Counting the bound states of a sech-type well in three-dimensional hyperbolic space

(a) A particle in three-dimensional hyperbolic space of curvature −1 has H = −∇² + V with V = −2 sech²r − 4 sech⁴r + sech⁶r (ħ²/2m = 1), where r is the distance from a fixed point. How many levels E₀ < E₁ < … lie below the continuum among radial states? Also enclose the highest of them.
(b) As in (a), with V = −2 sech²r − 4 sech⁴r + 2 sech⁶r.

Bounds are rounded outwards (lower ones down, upper ones up). Gaps and percentages come from the rounded numbers as printed.

(a) All levels below are those among radial states. Here ∇²ψ = ψ″ + 2ψ′ coth r, with weight sinh²r. Put y = sech²r ∈ (0, 1], so that y′ = −2y tanh r, tanh²r = 1 − y and V = −2y − 4y² + y³. The continuum starts at 1, which is also the min–max value of any level that doesn't exist.

The Pöschl–Teller potential V₀ = −12y has levels eₙ = 1 − (2 − 2n)² for n < 1, and a continuum from 1. Since
  V − V₀ = 10y − 4y² + y³ = y(y − 2)² + 6y ≥ 0
min–max gives E₁ ≥ 1. So there is at most one level among radial states.

Take ψ = (1 + y/4)φ with φ = (sech r)^(3/2), so that ψ′/φ = (−3/2 − 7y/8) tanh r. Averaging over the normalized φ², ⟨yⁿ⁺¹⟩/⟨yⁿ⟩ = (2n + 1)/(2(n + 2)), so ⟨y⟩ = 1/4, ⟨y²⟩ = 1/8, ⟨y³⟩ = 5/64, ⟨y⁴⟩ = 7/128 and ⟨y⁵⟩ = 21/512. Then
  norm = ⟨1 + y/2 + y²/16⟩ = 1 + 1/8 + 1/128 = 145/128
  kinetic = ⟨9/4 + 3y/8 − 119y²/64 − 49y³/64⟩ = 9/4 + 3/32 − 119/512 − 245/4096 = 8403/4096
  potential = ⟨−2y − 5y² − 9y³/8 + y⁴/4 + y⁵/16⟩ = −1/2 − 5/8 − 45/512 + 7/512 + 21/8192 = −9803/8192
and E₀ ≤ (8403/4096 − 9803/8192)/(145/128) = 7003/9280 < 0.75464. That is below 1, so the count among radial states is exactly one.

For real W(r), integrating ‖ψ′ + Wψ‖² by parts gives H = A†A + U, with A = d/dr + W and U = V + div W − W², where div W = W′ + 2W coth r. As A†A ≥ 0, E₀ ≥ inf U, and a number lies under U if the difference can be written with no negative term. With W = (a + by) tanh r, U = 2a − a² + (a² − 2ab + a − 2)y + (2ab − b² + 3b − 4)y² + (b² + 1)y³, and inf U is largest near a = 1.52 and b = 0.480. For W = (38/25 + 13y/25) tanh r,
  div W = 76/25 + 38y/25 + 39y²/25 and W² = 1444/625 − 456y/625 − 819y²/625 − 169y³/625
  U = 456/625 + 156y/625 − 706y²/625 + 794y³/625
  U − 91/125 = 1/625 + 156y/625 − 706y²/625 + 794y³/625 = (794/625)y(y − 353/794)² + (1/625 − 149y/99250) ≥ 0
so E₀ ≥ 91/125 = 0.728.

So 0.72800 ≤ E₀ ≤ 0.75464, a gap of 11% of its binding energy (0.245). Numerically (uncertified) E₀ ≈ 0.754544. On the same scale the lower bound misses it by 11%, and the upper by 0.039%.

(b) Put y = sech²r ∈ (0, 1], so that y′ = −2y tanh r, tanh²r = 1 − y and V = −2y − 4y² + 2y³.

The Pöschl–Teller potential V₀ = −12y has levels eₙ = 1 − (2 − 2n)² for n < 1, and a continuum from 1. Since
  V − V₀ = 10y − 4y² + 2y³ = 2y(y − 1)² + 8y ≥ 0
min–max gives E₁ ≥ 1. So there is at most one level among radial states.

The state ψ = (sech r)^a has ⟨yⁿ⁺¹⟩/⟨yⁿ⟩ = 2(a + n − 1)/(2a + 2n + 1), and kinetic energy 3a²/(2a + 1). So ⟨H⟩ = 3a²/(2a + 1) − 4(a − 1)/(2a + 1) − 16a(a − 1)/((2a + 1)(2a + 3)) + 16a(a + 1)(a − 1)/((2a + 1)(2a + 3)(2a + 5)), which has a minimum near a = 1.46, and a = 3/2 gives E₀ ≤ 27/16 − 1/2 − 1/2 + 5/32 = 27/32 < 0.844. That is below 1, so the count among radial states is exactly one.

With W = (a + by) tanh r, U = 2a − a² + (a² − 2ab + a − 2)y + (2ab − b² + 3b − 4)y² + (b² + 2)y³, and inf U is largest near a = 1.44 and b = 0.328. For W = (23/16 + 5y/16) tanh r,
  div W = 23/8 + 23y/16 + 15y²/16 and W² = 529/256 − 299y/256 − 205y²/256 − 25y³/256
  U = 207/256 + 155y/256 − 579y²/256 + 537y³/256
  U − 4/5 = (537/256)y(y − 193/358)² + (11/1280 − 767y/183296) ≥ 0
so E₀ ≥ 4/5 = 0.8.

So 0.800 ≤ E₀ ≤ 0.844, a gap of 28% of its binding energy (0.160). Numerically (uncertified) E₀ ≈ 0.8400. On the same scale the lower bound misses it by 25%, and the upper by 2.5%.